An electron around a charged core in a spherical shell: local-energy bounds

In effective atomic units, H = −½∇² + 1/r acts in the 3D continuum region 1 < r < 4, with ψ = 0 on both walls. Bound E, the second level with ℓ = 0, from both sides. Levels are counted within that sector.

Bounds, including intermediate ones, are rounded outwards (lower ones down, upper ones up). Gaps and shortfalls come from the printed numbers.

Since 1/r ≥ 0.25, and the second level without it is at least 2.193, E ≥ 2.443.

Put r = 1 + 3x and write the radial function as f(x)/r. On 0 < x < 1,
  Hf = [−(1 + 3x)f″ + 18f]/(18 + 54x).
The boundary conditions are f(0) = 0 and f(1) = 0. Any such f with one simple node and a bounded local energy e = Hf/f is the second eigenfunction of H − e, with eigenvalue 0, so E lies between the extremes of e. The node is put at x = 1/2. For e to stay finite, f needs f″(0) = 0, f″(1) = 0 and f″(1/2) = 0.

Degree 5 allows:
  f = x(1 − x)(1 − 2x)(1 + 3x − 3x²) = x − 10x³ + 15x⁴ − 6x⁵,
  f′ = 1 − 30x² + 60x³ − 30x⁴,
  f″ = −60x + 180x² − 120x³,
  (18 + 54x)·Hf = 78x − 600x³ + 630x⁴ − 108x⁵,
  e = (13 + 39x − 9x²)/(3 + 18x + 18x² − 27x³).
Expand both polynomials in x^j(1 − x)^(3 − j):
j | numerator | denominator | ratio
0 | 13 | 3 | 4.33
1 | 78 | 27 | 2.89
2 | 108 | 63 | 1.71
3 | 43 | 12 | 3.58
The denominators are positive, so f has no other zero and e is a weighted mean of the ratios. Rows 2 and 0, rounded outwards, prove 1.71 ≤ E ≤ 4.34. Subdivision sharpens that to 2.28 ≤ E ≤ 4.34, with e least near x = 0.56.

Degree 7 allows:
  f = x(1 − x)(1 − 2x)(1 + 3x + x² − 8x³ + 4x⁴) = x − 6x³ − 5x⁴ + 30x⁵ − 28x⁶ + 8x⁷,
  f′ = 1 − 18x² − 20x³ + 150x⁴ − 168x⁵ + 56x⁶,
  f″ = −36x − 60x² + 600x³ − 840x⁴ + 336x⁵,
  (18 + 54x)·Hf = 54x + 168x² − 528x³ − 1050x⁴ + 2724x⁵ − 1512x⁶ + 144x⁷,
  e = (9 + 55x + 59x² − 108x³ + 12x⁴)/(3 + 18x + 30x² − 15x³ − 60x⁴ + 36x⁵).
Expand both polynomials in x^j(1 − x)^(5 − j):
j | numerator | denominator | ratio
0 | 9 | 3 | 3.000
1 | 100 | 33 | 3.030
2 | 369 | 132 | 2.795
3 | 489 | 213 | 2.296
4 | 238 | 87 | 2.736
5 | 27 | 12 | 2.250
Rows 5 and 1, rounded outwards, prove 2.250 ≤ E ≤ 3.031.

The next level in the sector is Δ ≈ 2.75 higher. Polynomials that share a numerical solution's node, near x = 0.5154, are fitted to flatten e about its energy. Checked exactly, they give:
degree | lower | upper | gap/Δ | seconds
7 | 2.39 | 2.85 | 0.17 | 0.007
9 | 2.631 | 2.652 | 0.0076 | 0.01
11 | 2.64174 | 2.64209 | 1.3e-4 | 0.03
13 | 2.641904 | 2.641952 | 1.7e-5 | 0.03
16 | 2.6419271 | 2.6419285 | 5.1e-7 | 0.04

At E ≈ 2.642 the eigenfunction's series begins x − 4.93x³ − 4.5x⁴ + 15.4x⁵, and f begins x − 6x³ − 5x⁴ + 30x⁵. The printed f of degree 7 has ⟨r⟩ ≈ 2.500, against 2.486 for the eigenfunction (both uncertified). Its bounds are 0.28 Δ apart, while its mean energy is only 2.6e-4 Δ below E (from unrounded values). With the node held at 1/2, the fit of degree 16 gives only 2.44 ≤ E ≤ 2.84, a gap of 0.15 Δ. The comparison bound falls short of the best upper bound by 0.072 Δ (potential's minimum).

Local-energy bounds on the same level as the outer wall moves:
outer wall's r | lower | upper
3.1 | 5.0049 | 5.0050
3.7 | 3.1799 | 3.1800
4 | 2.6419 | 2.6420
4.9 | 1.6887 | 1.6888